TM gap above band 6 of a hexagonal photonic crystal of round rods, with plane group p31m

Light in the plane of an infinite crystal obeys −∇²E = (2πν)² εE, for the field perpendicular to the plane, where ν is 1 over the vacuum wavelength. The cell is spanned by two unit vectors 120° apart. With centres in fractional coordinates, ε = 12 in discs of radius 0.06 centred at (1/6, 2/3), (1/3, 1/2), (1/2, 1/3), (1/2, 5/6), (2/3, 1/6) and (5/6, 1/2); and ε = 1 elsewhere. Bound max ν₆(k) and min ν₇(k) over the Brillouin zone.

Bounds, including that on |k|, are rounded outwards (lower ones down, upper ones up). So are the percentages that bound gap/midgap, which come from the printed bounds on ν.

Wave vectors are listed in the reciprocal basis, so exp(2πi G·r) is periodic for integers G = (h, j), and |G|² = (4/3)[h² + hj + j²]. The discs fill f = 6×π×0.06²/(√3/2) ≈ 0.07836 of the cell. So ε has mean 1.862 and Fourier coefficients 11 × f F S, where F = 2J₁(x)/x at x = 2π|G| × radius, and S is the mean of exp(−2πi G·r) over the centres. These are the first few, with each entry calculated from unrounded values:

G | G² | x | F | S | coefficient
(1, 0) | 4/3 | 0.44 | 0.976 | −0.333 | −0.281
(1, 1) | 4 | 0.75 | 0.931 | 0.167 + 0.289i | 0.134 + 0.232i
(2, 0) | 16/3 | 0.87 | 0.908 | 0 | 0
(2, 1) | 28/3 | 1.15 | 0.843 | 0.167 − 0.289i | 0.121 − 0.210i
(3, 0) | 12 | 1.31 | 0.801 | −0.333 | −0.230
(2, 2) | 16 | 1.51 | 0.741 | −0.5 + 0.866i | −0.320 + 0.553i
(3, 1) | 52/3 | 1.57 | 0.722 | 0.167 − 0.289i | 0.104 − 0.180i

Write [g] for a function's matrix in the kept plane waves. Ritz's method, with [ε], gives upper bounds. By Cauchy–Schwarz, multiplication by a positive g is at least the operator that is [1/g]⁻¹ on those waves and 0 on the rest. Apply that to g = c − ε, with a constant c > 12. The omitted waves then decouple and see ε = c. So replacing [ε] by c − [1/g]⁻¹ gives lower bounds, so long as each omitted wave has |k + G|² ≥ cν².

Symmetry and time reversal leave 1/12 of the zone, a triangle with corners Γ = (0, 0), M = (1/2, 0) and K = (1/3, 1/3). There |k| ≤ 0.667, so c = (least omitted |G| − 0.667)²/1.03², rounded down, serves up to ν = 1.03. Where a coarse search puts the edges:

waves | next G² | c | ν₆ at K | ν₇ at K | time
13 | 16/3 | 2.54 | ≤ 1.039, no lower bound | ≤ 1.155, no lower bound | 7 ms
43 | 52/3 | 11.5 | ≤ 0.928, no lower bound | ≤ 0.971, no lower bound | 7 ms
121 | 48 | 36.9 | [0.854, 0.880] | [0.933, 0.946] | 77 ms
349 | 388/3 | 108 | [0.8697, 0.8740] | [0.9403, 0.9423] | 1.1 s

With 349 waves, the symmetry points and corners have:

k | vacuum ν² | ν₆ | ν₇
Γ | 0, 4/3 (×6) | [0.832, 0.837] | [0.959, 0.962]
M | 1/3 (×2), 1 (×2), 7/3 (×4) | [0.862, 0.867] | [0.950, 0.953]
K | 4/9 (×3), 16/9 (×3), 28/9 (×6) | [0.869, 0.874] | [0.940, 0.943]

The quadratic form is convex in k. So on a triangle, the top Ritz value in the centre's six lowest states is greatest at a corner, and bounds ν₆ from above. Five triangles give ν₆ ≤ 0.8847, as the worst cell keeps the better bound that the same test gave on a larger cell, from which it was cut:

corners | its ν there | bound kept from a larger cell
Γ, (1/4, 0), (1/6, 1/6) | 0.8605, 0.8576, 0.8652 | –
(1/6, 1/6), (1/3, 1/12), K | 0.8647, 0.8683, 0.8861 | 0.8847 on (1/6, 1/6), M, K
(1/4, 0), M, (1/6, 1/6) | 0.8569, 0.8794, 0.8658 | –
(1/3, 1/12), (5/12, 1/6), K | 0.8707, 0.8717, 0.8800 | –
(1/3, 1/12), M, (5/12, 1/6) | 0.8673, 0.8694, 0.8735 | –

For ν₇, take the lower-bound form, replace it by its tangent in k at the centre, and add a large penalty, of rank six, on its own six lowest states there. The least eigenvalue is then at most ν₇², and concave in k, so it's least at a corner. Five triangles give ν₇ ≥ 0.9148, as the worst cell keeps the better bound that the same test gave on a larger cell, from which it was cut:

corners | its ν there | bound kept from a larger cell
Γ, (1/4, 0), (1/6, 1/6) | 0.9275, 0.9534, 0.9464 | –
(1/6, 1/6), (1/3, 1/12), K | 0.9480, 0.9462, 0.9124 | 0.9148 on (1/6, 1/6), M, K
(1/4, 0), M, (1/6, 1/6) | 0.9551, 0.9279, 0.9455 | –
(1/3, 1/12), (5/12, 1/6), K | 0.9409, 0.9436, 0.9250 | –
(1/3, 1/12), M, (5/12, 1/6) | 0.9482, 0.9453, 0.9402 | –

Now bisect the worst cell repeatedly, each half keeping its parent's bound if that is better.

triangles | max ν₆ ≤ | min ν₇ ≥ | gap/midgap ≥ | time
1 + 1 | 0.9011 | 0.8649 | not proved | 0.3 s
5 + 5 | 0.8847 | 0.9148 | 3.3% | 2.4 s
20 + 20 | 0.8741 | 0.9398 | 7.2% | 9.7 s
20 + 80 | 0.8741 | 0.9403 | 7.2% | 29 s

So 0.8741 < ν < 0.9403 has no TM mode. Conversely ν₆ ≥ 0.8697 at K and ν₇ ≤ 0.9423 there too, which encloses both edges and limits the ratio to 8.1%. Before rounding, the cutoff's uncertainty in those two levels makes up nearly all of the enclosures' combined width. Those two Ritz states hold 90% and 37% of their electric energy where ε = 12.

TE modes fill this gap: band 2 runs from below 0.553 at M to above 1.01 at Γ.

With 151 waves and other sizes:

radius | max ν₆ | min ν₇
0.045 | [0.976, 1.039] | [0.993, 1.010]
0.055 | [0.889, 0.923] | [0.948, 0.966]
0.065 | [0.815, 0.837] | [0.914, 0.927]
0.075 | [0.757, 0.774] | [0.887, 0.898]